The two lowest ¹P° levels of Ar¹⁴⁺, by Lehmann's method

Ar¹⁴⁺ has four electrons around a clamped point nucleus of charge Z = 18. In the continuum, H = Σᵢ(pᵢ²/2 − 18/rᵢ) + Σᵢ<ⱼ 1/rᵢⱼ hartree. The sector ¹P° has spin 0, L = 1 and odd parity, with multiplets at E₁ ≤ E₂ ≤ …. Enclose E₁ and E₂.

Bounds and ranges are rounded outwards (lower ends down, upper ends up), with c and η rounded up. Gaps and the last table's ranges come from the printed numbers.

For a large nuclear charge Z, first-order perturbation theory gives:
order as Z → ∞ | configuration | energy | at Z = 18
1 | 1s²2s2p | −(5/4)Z² + 1.6827Z | −374.71
2 | 87.6% 1s²2s3p, 11.3% 1s²2p3s and 1.1% 1s²2p3d | −(85/72)Z² + 1.3204Z | −358.73
3 | 88.5% 1s²2p3s, 11.5% 1s²2s3p and traces of others | −(85/72)Z² + 1.3837Z | −357.59

Lehmann's method needs a proved count of the ¹P° levels below some ρ. Bazley's inequality 1/r₁₂ ≥ P(P r₁₂ P)⁻¹P gives solvable Hamiltonians below H, where P projects on pairs from a set of hydrogenic and compact Slater-type orbitals. All omitted orbitals of each l are lowered to the first of them (marked ≥) and feel no repulsion, so the lowest state that uses one is infinitely degenerate, and caps every bound.
orbitals | states | cap (core + omitted orbitals) | E₁ ≥ | E₂ ≥ | E₃ ≥
no repulsion | – | – | −405 | −382.5 | −382.5
1s–3s, 2p–3p, 3d | 98 | ²S + ≥4p at −360.002 | −380.517 | −363.513 | −362.631
1s–4s, 2p–4p, 3d + 5 compact | 2440 | ²P° + ≥4d at −356.180 | −377.068 | −360.386 | −359.512
1s–4s, 2p–4p, 3d + 9 compact | 7636 | ²P° + ≥4d at −355.897 | −376.645 | −360.086 | −359.152
1s–4s, 2p–4p, 3d + 14 compact | 21401 | ²P° + ≥4d at −355.767 | −376.383 | −359.902 | −358.920
1s–4s, 2p–4p, 3d + 25 compact | 130613 | ²P° + ≥4d at −355.645 | −376.132 | −359.742 | −358.730

From above, 500 Gaussians exp(−Σ aᵢⱼ rᵢ·rⱼ) times one component of a vector u, with u linear in the rᵢ, projected on ¹P°, give E₁ ≤ −375.84639 and E₂ ≤ −359.504. E₁ and E₂ are at least 16 apart; E₂ and E₃ are at least 0.77 apart. So exactly two levels lie below ρ = −358.730.

If (H − x)(H − ρ)/(H + c) is negative on a j-dimensional trial space, with H + c > 0, at least j levels lie between x and ρ. For normalized Ritz vectors ψᵢ with values Uᵢ, the inverse is needed only on Rᵢ = (H − Uᵢ)ψᵢ, and only from above (Goerisch). Split H into kinetic and potential energy, T + V. In this sector H ≥ −376.132, so a dilation gives 0.82T + V ≥ −376.132/0.82. Hence H + c ≥ 0.18(T + 40) for c = 466 ≥ 0.18 × 40 + 376.132/0.82. Heat kernels then give a matrix η ≥ ⟨Rᵢ,(T + 40)⁻¹Rⱼ⟩. As (ρ + c)/0.18 ≤ 596, level i loses about 596ηᵢᵢ/(ρ − Uᵢ) while that is well below the spacings. Otherwise a higher vector's loss can drag down the levels beneath it. The proved bounds solve the whole 2×2 problem, in ball arithmetic.
15 Gaussians (1.7 s):
  U₁ = −375.069, ‖R₁‖² = 19200, η₁₁ = 0.556, proved E₁ ≥ −465.0
  U₂ = −358.7571, ‖R₂‖² = 18700, η₂₂ = 0.478, proved E₂ ≥ −391.4
50 Gaussians (7.9 s):
  U₁ = −375.768, ‖R₁‖² = 9080, η₁₁ = 0.0676, proved E₁ ≥ −397.0
  U₂ = −359.409, ‖R₂‖² = 8770, η₂₂ = 0.0659, proved E₂ ≥ −378.1
180 Gaussians (76 s):
  U₁ = −375.842, ‖R₁‖² = 2400, loss ≈ 596 × 0.00397/17.1 = 0.14, proved E₁ ≥ −375.981
  U₂ = −359.499, ‖R₂‖² = 2430, loss ≈ 596 × 0.00496/0.769 = 3.8, proved E₂ ≥ −363.21
500 Gaussians (610 s):
  U₁ = −375.84639, ‖R₁‖² = 628, loss ≈ 596 × 2.56×10⁻⁴/17.1 = 0.0089, proved E₁ ≥ −375.85529
  U₂ = −359.504, ‖R₂‖² = 671, loss ≈ 596 × 3.61×10⁻⁴/0.774 = 0.28, proved E₂ ≥ −359.782

Lower bounds with 500 Gaussians, and gaps relative to binding energies of about 29.3 and 13.0:
method | E₁ | E₂
comparison Hamiltonian | −376.132 (0.97%) | −359.742 (1.8%)
Lehmann without the weight 1/(H + c) | −1226 (2900%) | −412.6 (408%)
one vector, ρ = the next comparison level | −375.85575 (0.032%) | −359.782 (2.1%)
one vector, ρ = the bound just proved for the level above | −375.85577 (0.032%) | −359.782 (2.1%)
both vectors together | −375.85529 (0.030%) | −359.782 (2.1%)
For E₁, moving ρ from −359.742 to −358.730 by including the higher vector hardly changes the gap.

The ¹P° continuum starts at the lowest ²S level of Ar¹⁵⁺, which a separate calculation puts in [−346.4991, −346.4987]. The best enclosures follow, with each binding energy also written as 112.5/ν². The last two columns are the trial states', and uncertified.
i | Eᵢ | Eᵢ − E₁ | binding | ν | ⟨Σrᵢ⟩ | repulsion
1 | [−375.85529, −375.84639] | 0 | [29.3472, 29.3566] | [1.95759, 1.95792] | 0.852 | 28.01
2 | [−359.742, −359.504] | [16.10, 16.36] | [13.00, 13.25] | [2.913, 2.942] | 1.33 | 22.22